One qubit and two modes with rotating-wave and transverse coupling

With Pauli matrices X, Y, Z and untruncated oscillators a and b, in units of a's quantum,
H = Z + a†a + 0.5b†b + [(0.5X − 0.5iY)a† + h.c.] + 0.4X(b + b†).
Bound the ground energy E from below, by sums of squares and by constraints on the ground state's moments.

Bounds are rounded outwards (lower ones down, upper ones up). Gaps and percentages come from the printed numbers, unless stated otherwise.

H is real and commutes with Z(−1)^(a†a + b†b). A Ritz state with up to 10 quanta gives E ≤ −1.10329244, which is S ≈ 0.103 below the uncoupled level at −1.000. Dropping the squares A†A with A = 0.5X − 0.5iY + a and 0.5A†A with A = 0.8X + b leaves −0.82 + 0.5Z, so E ≥ −1.3200, a gap of 2.1 S.

Any other squares A†A may be dropped too, if what remains acts on the qubit alone. Letting A combine a, a†, b, b† and qubit operators of the same symmetry gives −1.1182, closing 93% of that gap. Further terms in A, the best pair first:
Zb and Zb†: −1.1066, 98% closed (in their place, the pair with Za would reach about −1.1134).

Pruned and rounded, such a certificate is H = R + Σ Qᵢⱼvᵢ†vⱼ, with Q positive semidefinite and given by its lower triangle:
v = (X, iY, a, a†, Zb, Zb†),
Q = [0.475; −0.5, 0.577; 0.51, −0.466, 0.986; −0.01, 0.034, 0, 0.014; −0.126, 0.274, 0.006, 0.076, 0.45; −0.126, 0.126, −0.076, −0.006, 0, 0.05].
Expanding reproduces H's terms with oscillators, here up to adjoints:
Xa: 0.51 − 0.01 = 0.5
iYa: 0.466 + 0.034 = 0.5
Xb: 0.274 + 0.126 = 0.4
a†a: 0.986 + 0.014 = 1
b†b: 0.45 + 0.05 = 0.5
iYb: 0.126 − 0.126 = 0
Zab: −0.076 + 0.076 = 0
Zb†a: 0.006 − 0.006 = 0
What remains is R = −1.116, so E ≥ −1.116. This short version closes 94% of the first gap.

Allowing every A that is linear in the oscillators is the same as minimizing ⟨H⟩ over moments of degree 2 with all ⟨A†A⟩ ≥ 0, and gives −1.1062. An eigenstate also has ⟨[H, O]⟩ = 0, which that optimum violates. Of the most violated cases, these four gain most, with shares from unrounded bounds:
[H, Xb] = −0.4 − 0.5Xb + 2iYb + Zab − Za†b has the mean 0.0087. Imposed alone, it closes 1.5% of what is left.
[H, Xa] = −0.5 − 0.5Z − Xa + 2iYa + Za² − Za†a has the mean 0.0059. Imposed alone, it closes under 1% of what is left.
[H, iYb] = −0.4Z + 2Xb − 0.5iYb − Zab − Za†b − 0.8(Zb² + Zb†b) has the mean 0.0080. Imposed alone, it closes under 1% of what is left.
[H, iYa] = −0.5 − 0.5Z + 2Xa − iYa − Za² − Za†a − 0.8(Zab + Zb†a) has the mean 0.0053. Imposed alone, it closes under 1% of what is left.
A ground state has ⟨O†[H, O]⟩ ≥ 0 as well, since O cannot lower its energy. The cases that limit the fourth moments are
O = a²: ⟨Xa†²a − iYa†²a + 2a†²a²⟩ ≤ 0.
O = ab: ⟨0.4Xa†b†a + 0.5Xa†b†b − 0.5iYa†b†b + 1.5a†b†ab⟩ ≤ 0.
O = b²: ⟨0.8Xb†²b + b†²b²⟩ ≤ 0.

In the table O runs over the products whose commutator fits the degree, and ⟨Oᵢ†[H, Oⱼ]⟩ is a positive matrix.
constraints | moments | lower bound | gap/S | time
degree 2: squares | 17 | −1.1062 | 0.028 | 10 ms
and [H, O] | 17 | −1.10412 | 0.0080 | 10 ms
and O†[H, O] | 17 | −1.10412 | 0.0080 | 20 ms
degree 4: squares alone | 75 | −1.1062 | 0.028 | 50 ms
and O†[H, O] for O = a², ab, b² | 75 | −1.103348 | 5.4e-4 | 40 ms
and [H, O] | 75 | −1.103308 | 1.5e-4 | 50 ms
and O†[H, O] | 75 | −1.10329263 | 1.8e-6 | 0.1 s
Squares of degree 4 alone gain nothing, as their quartic terms cannot cancel. The solver's residuals are bounded with the ground state's ‖aᵏψ‖ ≤ 1 and ‖bᵏψ‖ ≤ 0.8ᵏ, which follow from taking those powers for O. Maximizing ⟨H⟩ under the last row's constraints gives E ≤ −1.10318 with no trial state.

With ⟨H⟩ held below the Ritz bound, the sixth row encloses these moments of the equal mixture of ground states:
moment | first row's optimum (uncertified) | proved
⟨Z⟩ | −0.865 | [−0.8746, −0.8744]
⟨Xa⟩ | −0.091 | [−0.0817, −0.0814]
⟨iYa⟩ | −0.008 | [−0.0076, −0.0074]
⟨Xb⟩ | −0.329 | [−0.3072, −0.3069]
⟨a²⟩ | 0.042 | [0.0369, 0.0371]
⟨a†a⟩ | 0.038 | [0.0339, 0.0341]
⟨b†b⟩ | 0.165 | [0.1437, 0.1440]